Josephson array at offset charge 1/5 on the square tube: moment bootstrap

On the infinite square tube (four legs, joined by a ring of rungs at every step), each site has a phase θ and an integer charge n = −i∂/∂θ. A site has 2 leg bonds and 2 rung bonds. With ν = n − 1/5 and θ_ij = θ_i − θ_j,
H = ½ Σ ν_i² − 0.05 Σ_leg cos θ_ij − 0.05 Σ_rung cos θ_ij.
Bound the ground-state energy per site, e.

Bounds and proved ranges are rounded outwards (lower ends down, upper ends up). Gaps come from the rounded bounds.

A first lower bound is an uncertainty relation. Let C + iS = 0.05 Σ_leg exp i(θ − θ_j) + 0.05 Σ_rung exp i(θ − θ_j) around a site, so that C² + S² ≤ 0.04. For A = ν − i(0.9)S, A†A ≥ 0 reads ν² ≥ 0.9C − 0.81S². A site's energy is at least ½ν² − ½C ≥ 0.405C² − 0.05C − 0.0162, so e ≥ −0.018. Using instead ν² ≥ 0.04 and C ≤ 0.2 gives −0.08.

Trial states give the upper bounds 0.02 from mean-field theory, which has n = 0; 0.018747 from a product of clusters of 4 sites; 0.019287, 0.018356, 0.017637 and 0.017496 from matrix-product states of bond dimension 2, 4, 8 and 12.

The bootstrap works with the moments of a large periodic lattice's ground state, which stays a ground state when averaged over the space group, complex conjugation and the global phase. Let 1 be a neighbour of site 0 across a leg bond and 2 be a neighbour across a rung bond, with a prime for another such neighbour, and average over the choices. Products are Weyl-ordered. Then
e = ½⟨ν²⟩ − 0.05⟨cos(θ₀ − θ₁)⟩ − 0.05⟨cos(θ₀ − θ₂)⟩.
Minimizing this under constraints that the ground state obeys gives a lower bound. For any operators O, the matrix ⟨O†O′⟩ is positive (positivity), and ⟨[H, O]⟩ = 0 (stationarity). As no O can lower the energy, the matrix G(O, O′) = ½⟨O†[H, O′] + O′†[H, O]⟩ is positive too (stability). For example,
⟨[H, ν₀ exp i(θ₀ − θ₁)]⟩ = −0.025 − 0.025⟨cos(θ₁ − θ₁′)⟩ − 0.05⟨cos(θ₁ − θ₂)⟩ − ⟨ν₀ν₁ cos(θ₀ − θ₁)⟩ + ⟨ν₀² cos(θ₀ − θ₁)⟩ + 0.025⟨cos(2θ₀ − 2θ₁)⟩ + 0.025⟨cos(2θ₀ − θ₁ − θ₁′)⟩ + 0.05⟨cos(2θ₀ − θ₁ − θ₂)⟩ = 0
⟨[H, ν₀ exp i(θ₀ − θ₂)]⟩ = −0.025 − 0.05⟨cos(θ₁ − θ₂)⟩ − 0.025⟨cos(θ₂ − θ₂′)⟩ − ⟨ν₀ν₂ cos(θ₀ − θ₂)⟩ + ⟨ν₀² cos(θ₀ − θ₂)⟩ + 0.025⟨cos(2θ₀ − 2θ₂)⟩ + 0.05⟨cos(2θ₀ − θ₁ − θ₂)⟩ + 0.025⟨cos(2θ₀ − θ₂ − θ₂′)⟩ = 0
G(exp(iθ), exp(iθ)) = 1/2 + ⟨ν⟩
G(exp(−iθ), exp(−iθ)) = 1/2 − ⟨ν⟩
G(exp i(θ₀ − θ₁), exp i(θ₀ − θ₁)) = 1

The first rung is positivity for the operators 1, ν₀, and ν_j and exp ±iθ_0j for the 4 neighbours j of site 0. Later rungs add stationarity and stability, which grow with the moments in use, and these groups of operators (not counting any that the first rung has):
phases (28 operators): exp iθ within four steps
far (31 operators): ν and exp iθ_ij on bonds with an end within one step
two-step (26 operators): exp iθ_ik for two-step paths ijk that contain site 0
doubles (44 operators): exp 2iθ_ij on bonds at site 0, and exp ±i(θ_ji + θ_jk) for paths ijk that contain site 0
kicks (52 operators): exp iθ_i times 1, ν_i, ν_j or exp iθ_ij, and adjoints, on the same bonds
currents (16 operators): ν_i exp ±iθ_ij there
integers: ⟨O†N(N − 1)O′⟩ is positive for phase factors O, as N = n₀ or n₀ + n_j is a whole number
Each dual certificate is checked in interval arithmetic. Its residual is controlled by a priori bounds from ⟨ν²⟩ ≤ 0.25, which holds because e is at most the energy of n = 0.

Each row keeps the earlier constraints. Where there was a choice, the first column shows the gap that each candidate would leave, and the best was taken. Gaps to 0.017496 are relative to the best trial state's gain over the state n = 0, which is 0.02 − 0.017496 = 0.002504.
gap if added | added | moments | largest matrix | e ≥ | gap | seconds (other candidates excluded)
– | first rung | 23 | 14 | −0.011836 | 1171% | 0.02
phases 1171%, far 1130%, two-step 956%, doubles 961%, kicks 831%, currents 833%, integers 384%, stationarity 1171%, stability 1171% | integers | 111 | 14 | 0.007873 | 384% | 0.04
phases 327%, far 358%, two-step 114%, doubles 253%, kicks 36%, currents 35%, stationarity 360%, stability 366% | currents | 121 | 30 | 0.016614 | 35% | 0.06
phases 35%, far 31%, two-step 15%, doubles 22%, kicks 33%, stationarity 34%, stability 35% | two-step | 389 | 56 | 0.017126 | 15% | 0.2
phases 15%, far 14%, doubles 7.1%, kicks 15%, stationarity 13%, stability 15% | doubles | 638 | 100 | 0.017318 | 7.1% | 0.8
phases 7.1%, far 6.8%, kicks 7.1%, stationarity 6.3%, stability 7.1% | stationarity | 638 | 100 | 0.017338 | 6.3% | 0.8
phases 6.3%, far 6.1%, kicks 6.3%, stability 6.3% | far | 848 | 131 | 0.017343 | 6.1% | 1
phases 6.1%, kicks 6.1%, stability 6.1% | phases | 860 | 131 | 0.017343 | 6.1% | 1
kicks 6.1%, stability 6.1% | kicks | 901 | 131 | 0.017343 | 6.1% | 2
– | stability | 1051 | 131 | 0.017343 | 6.1% | 2
The last rung has 77 stationarity equations. Its gap is 804% without integers, 25% without currents, 18% without two-step, 12% without doubles, 6.8% without stationarity, 6.3% without far and still 6.1% without any one of phases, kicks or stability.

Some optimal moments of the first and last rungs follow. They are uncertified, and quantities at an optimum use their unrounded values. Extremizing a moment on the last rung, with the energy held below the best trial state's, proves a range for it. A dash marks a first-rung moment that isn't in e.
moment | first rung | last rung | proved range
⟨ν⟩ | – | −0.1998 | −0.2007 to −0.1982
⟨ν²⟩ | 0.0214 | 0.0462 | 0.0448 to 0.0482
⟨cos(θ₀ − θ₁)⟩ | 0.225 | 0.057 | 0.048 to 0.066
⟨cos(θ₀ − θ₂)⟩ | 0.225 | 0.057 | 0.048 to 0.066
⟨ν₀ν₁⟩ | – | 0.0384 | 0.0371 to 0.0390
⟨cos(2θ₀ − 2θ₁)⟩ | – | −0.0009 | −0.0032 to 0.0048
The bounds leave open whether the mean charge ⟨n⟩ = ⟨ν⟩ + 1/5 is exactly 0. In all, 0.017343 ≤ e ≤ 0.017496. Fitted to the last rung's moments, the operator A ≈ ν₀ + 0.2 − 0.053i Σ_leg sin θ_0j − 0.053i Σ_rung sin θ_0j + 0.0028i Σ_leg sin 2θ_0j + 0.0026i Σ_rung sin 2θ_0j has ⟨A†A⟩ = 0.00015 before rounding, against 0.046 for its first term alone, so its square is a nearly tight constraint.

With integers, currents, two-step, doubles and stationarity added, at other Josephson couplings:
factor | e ≥ | trial state's e | ⟨ν⟩
1/4 | 0.0198431 | 0.0198439 | −0.20001 to −0.19999
1/2 | 0.019365 | 0.019377 | −0.20005 to −0.19991
2 | 0.0063 | 0.0098 | −0.22 to −0.11
4 | −0.067 | −0.042 | −0.25 to 0.17